A lower bound from overlapping impurity models for a 2×4 ladder in the Hubbard model

The eight sites have one orbital each, and the 10 bonds are 1–2–3–4, 5–6–7–8, 1–5, 2–6, 3–7 and 4–8. The Hamiltonian is H = −t Σ hᵢⱼ + U Σ nᵢ↑nᵢ↓, where hᵢⱼ = Σσ (c†ᵢσ cⱼσ + h.c.) hops along a bond. Here t = 1 and U = 1, so energies are in units of t.

We bound E₀, the lowest energy of this finite lattice model with six electrons, by writing H as small impurity models plus free electrons.

Bounds are rounded outwards (lower ones down, upper ones up). Gaps and their percentages come from the printed numbers.

The one-electron levels are ±2.618, ±1.618, ±0.618 and ±0.382, so six free electrons close a shell below a gap of 0.236. The best determinant found, which breaks spin symmetry with |n↑ − n↓| up to 0.14, gives −8.566 and a Lanczos vector of spin 0 over 3136 determinants gives E₀ ≤ −8.694. The difference, 0.128, serves as the correlation energy.

Let P be the spin-summed density matrix of free electrons at a temperature τ. For τ = 0.2, the best of seven tried for single sites, the chemical potential is −0.51 and the occupations, each rounded from its full value, are over 1.99, 1.99, 1.28, 0.70, 0.02, 0.01 and under 0.01 (×2). In P, site i is tied to just one other orbital, its bath fᵢ ∝ Σ Pᵢⱼcⱼ over j ≠ i. Since n↑n↓ = 0.5(n − 1)² + 0.5(n − 1), we take from H, for each site, the two-orbital piece 0.5(nᵢ − 1)² − vΣσ(c†ᵢσfᵢσ + h.c.) + a(nᵢ − 1) + b(Σσ f†ᵢσfᵢσ − 1), with fᵢ normalized. What remains has no interaction, and the lowest energies of all the parts add up to a lower bound, although the fᵢ overlap. A piece's lowest energy is taken over all electron numbers. Below, fᵢ is row i of 100P, rounded and without its smallest entries, for the first of the equivalent sites; v, a and b are tuned; and the slack is the piece's mean in the symmetry-averaged trial state less its bound.

sites | fᵢ ∝ | v | a | b | energy ≥ | slack
1, 4, 5, 8 | 53c₅ + 51c₂ + 22c₆ − 22c₇ − 18c₈ + 6c₃ | 0.19 | 0.48 | 0.12 | −0.2525 | 0.042
2, 3, 6, 7 | 51c₁ + 50c₃ + 32c₆ + 22c₅ − 22c₈ + 6c₄ + 4c₇ | 0.24 | 0.46 | 0.16 | −0.3230 | 0.061

The 8 pieces add up to at least −2.302. H's one-body matrix less theirs has eigenvalues e = −2.741, −1.776, −0.867, −0.863, −0.550, −0.379, 0.684 and 1.612, and the remainder is Σ e(n − 1) over those orbitals, plus (U/2)(6 − 8) = −1. With 6 electrons Σ e(n − 1) is at least −5.889, so E₀ ≥ −1 − 5.889 − 2.302 = −9.191. The 8 pieces' slacks add up to 0.412, which is 83% of the 0.497 between this and the upper bound. The pieces take so much hopping that the gap at the Fermi level shrinks from 0.236 to almost nothing in the remainder.

With P unrounded, τ sets how far the baths reach. A piece can also be a bond with its baths (orthogonalized to it and each other), any one-body terms and tuned shares of U. Each bound is found and verified in about 0.06 s for sites and 0.4 s for bonds, and gaps are shares of the correlation energy.

τ | neighbours' share of Σ Pᵢⱼ², i ≠ j | E₀ ≥ from 8 sites | gap | E₀ ≥ from 10 bonds | gap
0.1 | 81% | −9.221 | 412% | −8.885 | 149%
0.2 | 83% | −9.182 | 381% | −8.903 | 163%
0.3 | 85% | −9.225 | 415% | −8.901 | 162%
0.5 | 90% | −9.296 | 470% | −8.889 | 152%
0.7 | 93% | −9.337 | 502% | −8.883 | 148%
1 | 96% | −9.376 | 533% | −8.886 | 150%
2 | 99% | −9.393 | 546% | −8.916 | 173%

At τ = 0.7, the 16 connected triples with their baths (up to six orbitals, 15 s) give E₀ ≥ −8.731, a gap of 29%. Without baths, the bounds and gaps are −9.709 (793%) for sites, −9.392 (545%) for bonds, −9.199 (395%) for triples and −8.928 (183%) for connected sets of four. At best, −8.731 ≤ E₀ ≤ −8.694. At other U, the best of those temperatures give:

U | best determinant | E₀ ≤ | τ | E₀ ≥ from sites | gap | τ | E₀ ≥ from bonds | gap
0.5 | −9.1346 | −9.1684 | 0.1 | −9.3665 | 586% | 0.1 | −9.2397 | 211%
2 | −7.551 | −7.912 | 0.3 | −8.895 | 272% | 1 | −8.280 | 102%
4 | −5.939 | −6.841 | 0.5 | −8.496 | 183% | 1 | −7.448 | 67%
8 | −4.499 | −5.750 | 2 | −7.975 | 178% | 1 | −6.659 | 73%